Casimir inequalities for a spin-(3/2, ½, 1) Heisenberg strip with three sites, one triangle and one square per cell

Each cell n ∈ ℤ has spins aₙ, bₙ and cₙ of lengths 3/2, ½ and 1 (ħ = 1), and

H = Σₙ [2 (aₙ·bₙ + aₙ·cₙ + bₙ·cₙ) + aₙ·aₙ₊₁ + cₙ·aₙ₊₂].

Bound the ground-state energy per cell, e, in exact rationals by adding angular momenta.

Bounds and percentage ranges are rounded outwards (lower ends down, upper ends up), but a fraction's decimal after ≈ is rounded to the nearest. The gap and percentages come from the printed bounds.

Averaged over n, let x = ⟨aₙ·bₙ⟩, y = ⟨aₙ·cₙ⟩, z = ⟨aₙ·aₙ₊₁⟩, u = ⟨bₙ·cₙ⟩ and v = ⟨cₙ·aₙ₊₂⟩, so that e = 2x + 2y + z + 2u + v. A block here is two groups of spins, with one coupling inside each and one between them. The pairs in a group of total length A add up to [A(A + 1) − Σs(s + 1)]/2, and groups of lengths A ≥ B have a scalar product in [−B(A + 1), AB]. A block's lowest level is a linear inequality on the means, and a linear program combines these.

Single bonds give x ≥ −5/4, y ≥ −5/2, z ≥ −15/4, u ≥ −1 and v ≥ −5/2, so e ≥ −5/2 − 5 − 15/4 − 2 − 5/2 = −63/4 = −15.75.

Blocks of three spins:
- With a₁ + c₁ of length ½, 3/2 or 5/2, 3 b₁·(a₁ + c₁) + a₁·c₁ is at least −9/4 − 5/2 = −19/4, −15/4 − 1 = −19/4 or −21/4 + 3/2 = −15/4, so 3x + y + 3u ≥ −19/4 (the last optimum had −37/4).
- a₁·(c₁ + a₂) ≥ −3/2×(5/2 + 1), so y + z ≥ −21/4 (was −25/4).
- c₁·(a₁ + a₃) ≥ −1×(3 + 1), so y + v ≥ −4 (was −5).
- a₂·(a₁ + a₃) ≥ −3/2×(3 + 1), so z ≥ −3 (was −15/4).
Then e = (2/3)(3x + y + 3u) + (1/3)(y + z) + (y + v) + (2/3)z ≥ −19/6 − 7/4 − 4 − 2 = −131/12 ≈ −10.9167. An optimal point is x = −13/12, y = −9/4, z = −3, u = 1/4, v = −7/4.

Blocks of four spins:
- a₂·(a₁ + c₂ + a₃) ≥ −3/2×(4 + 1), so y + 2z ≥ −15/2 (was −33/4).
- a₃·(c₁ + a₂ + a₄) ≥ −3/2×(4 + 1), so 2z + v ≥ −15/2 (was −31/4).
Then e = (2/3)(3x + y + 3u) + (5/12)(y + 2z) + (11/12)(y + v) + (1/12)(2z + v) ≥ −19/6 − 25/8 − 11/3 − 5/8 = −127/12 ≈ −10.5833. An optimal point is x = −11/12, y = −2, z = −11/4, u = 0, v = −2.

Blocks of up to five spins:
- a₃·(c₁ + a₂ + b₃ + c₃) ≥ −3/2×(4 + 1), so x + y + z + v ≥ −15/2 (was −23/3).
- With b₁ + c₁ of length ½ or 3/2, 3 a₁·(b₁ + c₁) + 5 b₁·c₁ is at least −15/4 − 5 = −35/4 or −45/4 + 5/2 = −35/4, so 3x + 3y + 5u ≥ −35/4.
- a₃·(c₁ + a₂ + c₃ + a₄) ≥ −3/2×(5 + 1), so y + 2z + v ≥ −9 (was −19/2).
Then e = (1/2)(x + y + z + v) + (1/4)(3x + 3y + 5u) + (1/4)(3x + y + 3u) + (1/4)(y + 2z + v) + (1/4)(y + v) ≥ −15/4 − 35/16 − 19/16 − 9/4 − 1 = −83/8 = −10.375. An optimal point is x = −1, y = −17/8, z = −5/2, u = 1/8, v = −15/8.

Blocks of six spins:
- a₃·(c₁ + a₂ + b₃ + c₃ + a₄) ≥ −3/2×(11/2 + 1), so x + y + 2z + v ≥ −39/4 (was −10).
Then e = (1/2)(x + y + 2z + v) + (1/4)(3x + 3y + 5u) + (1/4)(3x + y + 3u) + (1/2)(y + v) ≥ −39/8 − 35/16 − 19/16 − 2 = −41/4 = −10.25. An optimal point is x = −3/4, y = −7/4, z = −5/2, u = −1/4, v = −9/4.

All two-group blocks of up to six among nine consecutive spins (ordered a₁, b₁, c₁, a₂, …), with 24 unknowns, stay at −41/4.

From above, take products of blocks in which two groups at full length are coupled to their least total spin. The projection theorem gives the moments, and a bond between blocks has their product. Periods of 1, 2 and 3 cells were searched.
- Single spins, repeated every two cells: point a₁, b₂, c₂ up and b₁, c₁, a₂ down. Then x = −3/4, y = −3/2, z = −9/4, u = 1/2 and v = −3/2, so e ≤ −29/4 = −7.25.
- Pairs, repeated every two cells: couple a₁ with b₁ to total spin 1, pointing up, so that ⟨a₁·b₁⟩ = −5/4, ⟨aᶻ₁⟩ = 5/4 and ⟨bᶻ₁⟩ = −1/4; likewise a₂ with b₂, pointing down; point c₂ up and c₁ down. Then x = −5/4, y = −5/4, z = −25/16, u = 1/4 and v = −5/4, so e ≤ −117/16 = −7.3125.
- Up to five spins: nothing lower was found.

Numerically, weighted clusters of 8 spins certify e ≥ −9.214 (0.3 s for the best cluster tried), and a matrix-product state of bond dimension 32 certifies e ≤ −8.860 (3 s). The gap between the rational bounds −41/4 and −117/16 is 2.94, about 33% of |e| ≈ 8.860. By the numerical bounds, the rational lower bound's own error is 35 to 48% of that gap.

The matrix-product state has x = −1.072, y = −1.961, z = −2.168, u = 0.476 and v = −1.577 (uncertified). Its excess over −41/4, which includes its own error, is the sum of each inequality's slack times its multiplier:

inequality | slack | multiplier | product
x + y + 2z + v ≥ −39/4 | 0.804 | 1/2 | 0.402
3x + 3y + 5u ≥ −35/4 | 2.031 | 1/4 | 0.508
3x + y + 3u ≥ −19/4 | 1.001 | 1/4 | 0.250
y + v ≥ −4 | 0.462 | 1/2 | 0.231

These products, from the rounded means, add up to 1.391.

With coupling J on the z and v bonds, e = 2x + 2y + Jz + 2u + Jv. The inequalities above give:

J | optimal x, y, z, u, v | e ≥
0 to 1 | −5/4, −5/2, −9/4, 1/2, −3/2 | −13/2 − (15/4)J
1 to 4/3 | −3/4, −7/4, −5/2, −1/4, −9/4 | −11/2 − (19/4)J
4/3 to 8 | −7/12, −3/2, −5/2, −1/2, −5/2 | −31/6 − 5J